Two-sided bounds on the ionization energies of bromochlorofluoromethane

Bromochlorofluoromethane, CHBrClF, has the SMILES FC(Cl)Br, whose order numbers its heavy atoms. The conformer taken has these (x, y, z) in Å: F1 (0.50, −1.29, 0.23), C2 (−0.09, −0.10, 0.06), Cl3 (0.40, 1.01, 1.32), Br4 (0.38, 0.60, −1.68), H on C2 (−1.18, −0.22, 0.08). Ĥ is the Coulomb Hamiltonian of 8 electrons (60 more are frozen) in 7 orbitals: 31a² 32a² 33a² 34a² of Hartree–Fock (RHF) in cc-pVDZ, and the span of their 3 most occupied MP2 natural virtuals. Its rounded integrals define a finite-basis problem, not the continuum one. Energies are in eV, with totals counted from E(RHF) = −3169.759 Eh. The Fock levels are 31a −13.40 (86% on Cl3), 32a −12.70 (63% on Cl3), 33a −11.86 (94% on Br4), 34a −11.60 (83% on Br4), 35a 9.02, 36a 20.35 and 37a 20.46. Percentages are uncertified weights of orbitals on atoms and, below, of vectors in excitations i → a of the RHF determinant (only the largest are listed).

ψ is the lowest of 490 ¹A states (in C₁). Bound the vertical ionization energies I₁ ≤ I₂ ≤ …, counted within each symmetry, to ²A states of CHBrClF⁺ in the same orbitals, with trial spaces of up to n + 1 holes and n particles (1h, 2h1p, …) and sharp floors under higher levels. Bounds are rounded outwards. Widths are taken from the printed bounds; other table entries, intermediate steps and diagnostics use unrounded values.

As exceptions, the intervals for I + ε and comparisons between bounds come from the printed numbers. In the tables, the Ritz value θ₁ is an upper bound, and so is rounded up.

A converged Temple bound fixes ψ's energy at −0.8106. Counted from there, Ritz values θ_j are upper bounds on I_j. Let W be the Gram matrix of their residuals, with W₁₁ = σ₁². Let β_m be level m + 1, rounded down after an untimed diagonalization and proved by a Cholesky factorization, so that I_(m+1) ≥ β_m. If θ_m < β_m, the eigenvalues of the m×m matrix θ_j δ_jk − W_jk/√((β_m − θ_j)(β_m − θ_k)) are lower bounds on I₁ to I_m (Lehmann; Temple for m = 1).

²A has 784 states, beginning with 97% 34a hole, 97% 33a hole, 96% 32a hole and 96% 31a hole, and β₁ = 12.10, β₂ = 12.67 and β₃ = 13.31. The bare 34a hole has θ = 11.600 + 0.811, and 4.7% of its variance is from 2h1p terms; its largest part is 26% 33a 34a² → 36a 37a. At 3h2p, θ₁ = 11.821, θ₂ = 12.109, W₁₁ = 0.2827, W₂₂ = 0.2340 and |W₁₂| = 0.04359. Temple gives I₁ ≥ 11.821 − 0.2827/(12.10 − 11.821) ≈ 10.80. For m = 2 the diagonal is 11.821 − 0.2827/0.849 = 11.49 and 12.109 − 0.2340/0.561 = 11.69, and the coupling 0.04359/√(0.849×0.561) = 0.0632, so I₁ ≥ 11.46 and I₂ ≥ 11.71.
space | size | ms | θ₁ | σ₁ | I₁ ≥ (m = 1) | I₁ ≥ (m = 2) | I₁ ≥ (m = 3) | I₂ without β₁ | I₃ without β₂
1h | 4 | 1 | 12.42 | 4.91 | – | – | – | ≤ 12.67 | ≤ 13.52
2h1p | 52 | 1 | 12.34 | 4.80 | – | −197 | – | [−55.97, 12.58] | ≤ 13.44
3h2p | 244 | 3 | 11.83 | 0.532 | 10.80 | 11.46 | 11.52 | [11.72, 12.11] | [11.92, 12.69]
4h3p | 540 | 15 | 11.82 | 0.363 | 11.35 | 11.65 | 11.68 | [12.017, 12.107] | [12.11, 12.69]
5h4p | 732 | 33 | 11.8171 | 0.0190 | 11.8157 | 11.8165 | 11.8167 | [12.1056, 12.1057] | [12.6767, 12.6795]
At 4h3p, m = 3 is 3.4 times as tight as Temple.

The best bounds, including those from β, compare with Koopmans' theorem (ε is the Fock level, as rounded) as follows, for the distinct tabulated levels enclosed to within 2 eV:
state | largest part | I | width/I | Koopmans' −ε | I + ε
1 ²A | 97% 34a hole | [11.8167, 11.8171] | 0.0034% | 11.60 | [0.2167, 0.2171]
2 ²A | 97% 33a hole | [12.1056, 12.1057] | 0.00083% | 11.86 | [0.2456, 0.2457]
3 ²A | 96% 32a hole | [12.6767, 12.6795] | 0.022% | 12.70 | [−0.0233, −0.0205]